Cutting a C₂₄H₁₈ dianion with four hexagons into fragments: lower bounds in the Hubbard model

The neutral parent is C₂₄H₁₈, with the SMILES C(=Cc1cccc2ccc(-c3ccccc3)cc12)c1ccccc1. Its 24 carbons, numbered in that order, have one π orbital each, and the 27 bonds are 1–2–…–16, 17–18, 19–20–21–22–23–24, 1–19, 3–18, 7–18, 10–17, 11–16 and 19–24. The Hamiltonian is H = −t Σ hᵢⱼ + U Σ nᵢ↑nᵢ↓, where hᵢⱼ = Σσ (c†ᵢσ cⱼσ + h.c.) hops along a bond. Here t = 1 and U = 12, so energies are in units of t.

We bound E₀, the lowest energy of this finite lattice model with 26 π electrons, using interacting pieces of at most six atoms.

Bounds are rounded outwards (lower ones down, upper ones up, after a tiny safety margin that can shift even round values). Gaps and percentages come from the printed numbers.

From above, the best determinant found, with Sᶻ = 2, gives 17.234 and a matrix-product state of bond dimension 300 gives E₀ ≤ 14.269, with a hopping energy of −14.7. For a lower bound, put xᵢ = nᵢ − 1 and qᵢ = xᵢ²/2. Since Σxᵢ = 2, the on-site terms equal 12Σqᵢ + 12, and any multiple μ(Σxᵢ − 2) can be subtracted. If H is cut into pieces, E₀ is at least the sum of their lowest eigenvalues, each taken over all electron numbers N and spins S (Anderson's bound).

Start with the bonds. Each term is shared equally among those of the 27 pieces that contain it. Here μ = 5.4, which leaves a constant of 22.8. Like pieces share a row.

piece | how many | N, S | energy ≥
−h₁₂ + 6(q₁ + q₂) − 2.7(x₁ + x₂) | 12 | 3, 1/2 | −0.701
−h₁,₁₉ + 6q₁ + 4q₁₉ − 2.7x₁ − 1.8x₁₉ | 12 | 3, 1/2 | −0.752
−h₃,₁₈ + 4(q₃ + q₁₈) − 1.8(x₃ + x₁₈) | 3 | 2, 0 | −0.829

So E₀ ≥ 22.8 − 12×0.701 − 12×0.752 − 3×0.829 = 2.877. The pieces' ground states disagree: ⟨q₃⟩ is 0.073 in {3, 18} but 0.262 in {3, 4} (the symmetry-averaged trial state has 0.093). Moving a little of a term to the piece where it contributes the higher energy raises the sum.

The next table tunes the shares, then adds a free-electron piece that spans the whole graph (its minimum is −Σ|one-electron levels|), and then lets overlapping pieces trade terms Sᵢ·Sⱼ, xᵢxⱼ and longer hops that cancel in the sum. Each entry has its own tuned μ. A linking piece is a bond that those rings miss, with its neighbours if that makes at most six.

pieces | how many | atoms in each | equal | tuned | free piece | trades | gap/hopping energy | seconds
bonds | 27 | 2 | 4.07 | 4.14 | 4.42 | 4.42 | 67% | 5.5
stars (an atom and its neighbours) | 24 | 3–4 | 10.24 | 11.54 | 11.54 | 11.58 | 18% | 11
connected triples | 36 | 3 | 9.39 | 10.29 | 10.29 | 10.32 | 27% | 15
hexagons with linking pieces | 8 | 4–6 | 12.12 | 13.08 | 13.08 | 13.16 | 7.5% | 32
connected sets of four | 54 | 4 | 10.03 | 12.05 | 12.05 | 12.16 | 14% | 110
bonds with all their neighbours | 27 | 4–6 | 10.85 | 12.43 | 12.43 | 12.59 | 11% | 86

For the hexagons with linking pieces, the three steps remove 45%, 0% and 4% of the equal shares' gap.

Here is a whole certificate on the hexagons with linking pieces, with the shares from the column “tuned” rounded. Here μ = 4.3, which leaves a constant of 20.6. A piece's slack is its mean in the trial state less its bound.

piece | copies | N, S | energy ≥ | slack
−0.4h₁₂ − 0.95h₂₃ − 0.5h₃₄ − 0.55h₃,₁₈ + 2.15q₁ + 7.9q₂ + 8q₃ + 2.45q₄ + 2.3q₁₈ − 0.8(x₁ + x₄ + x₁₈) − 2.7x₂ − 2.85x₃ | 1 | 6, 0 | −0.753 | 0.201
−0.1h₁₂ − 0.05(h₁,₁₉ + h₂₃) + 1.05q₁ + 0.95q₂ + 0.25q₃ + 0.3q₁₉ − 0.35(x₁ + x₂) − 0.1x₃ − 0.15x₁₉ | 1 | 5, 1/2 | −0.068 | 0.024
−0.5h₁₂ − 0.95h₁,₁₉ − 0.4(h₁₉,₂₀ + h₁₉,₂₄) + 8.8q₁ + 3.15q₂ + 7.25q₁₉ + 2.25(q₂₀ + q₂₄) − 3.15x₁ − 1.25x₂ − 2.45x₁₉ − 0.75(x₂₀ + x₂₄) | 1 | 5, 1/2 | −0.646 | 0.153
−0.5h₃₄ − 0.45h₃,₁₈ − (h₄₅ + h₅₆ + h₆₇) − 0.4h₇,₁₈ + 3.75q₃ + 9.55q₄ + 12(q₅ + q₆) + 5.85q₇ + 2.85q₁₈ − 1.35x₃ − 3.5x₄ − 4.3(x₅ + x₆) − 2.35x₇ − 0.9x₁₈ | 1 | 7, 1/2 | −1.277 | 0.231
−(h₇₈ + h₈₉ + h₁₇,₁₈) − 0.6(h₇,₁₈ + h₁₀,₁₇) − 0.65h₉,₁₀ + 6.15q₇ + 12q₈ + 10.25(q₉ + q₁₇) + 4.05q₁₀ + 6.85q₁₈ − 1.95x₇ − 4.3x₈ − 3.7x₉ − 1.35x₁₀ − 3.75x₁₇ − 2.6x₁₈ | 1 | 7, 1/2 | −1.452 | 0.308
−0.35h₉,₁₀ − h₁₀,₁₁ − 0.4(h₁₀,₁₇ + h₁₁,₁₂ + h₁₁,₁₆) + 1.75(q₉ + q₁₇) + 7.95q₁₀ + 7.65q₁₁ + 1.85(q₁₂ + q₁₆) − 0.6x₉ − 2.95x₁₀ − 2.7x₁₁ − 0.55(x₁₂ + x₁₆ + x₁₇) | 1 | 7, 3/2 | −0.785 | 0.206
−0.6(h₁₁,₁₂ + h₁₁,₁₆) − (h₁₂,₁₃ + h₁₃,₁₄ + h₁₄,₁₅ + h₁₅,₁₆) + 4.35q₁₁ + 10.15(q₁₂ + q₁₆) + 12(q₁₃ + q₁₄ + q₁₅) − 1.6x₁₁ − 3.75(x₁₂ + x₁₆) − 4.3(x₁₃ + x₁₄ + x₁₅) | 1 | 6, 0 | −1.282 | 0.053
−0.6(h₁₉,₂₀ + h₁₉,₂₄) − (h₂₀,₂₁ + h₂₁,₂₂ + h₂₂,₂₃ + h₂₃,₂₄) + 4.45q₁₉ + 9.75(q₂₀ + q₂₄) + 12(q₂₁ + q₂₂ + q₂₃) − 1.7x₁₉ − 3.55(x₂₀ + x₂₄) − 4.3(x₂₁ + x₂₂ + x₂₃) | 1 | 7, 1/2 | −1.308 | 0.063

So E₀ ≥ 20.6 − 0.753 − 0.068 − 0.646 − 1.277 − 1.452 − 0.785 − 1.282 − 1.308 = 13.029. The slacks add up to 1.239, which is this certificate's gap up to rounding, and 25% of that lies in the piece on {7, 8, 9, 10, 17, 18}. The best entry in the table of all the cuts gives 13.16 ≤ E₀ ≤ 14.269.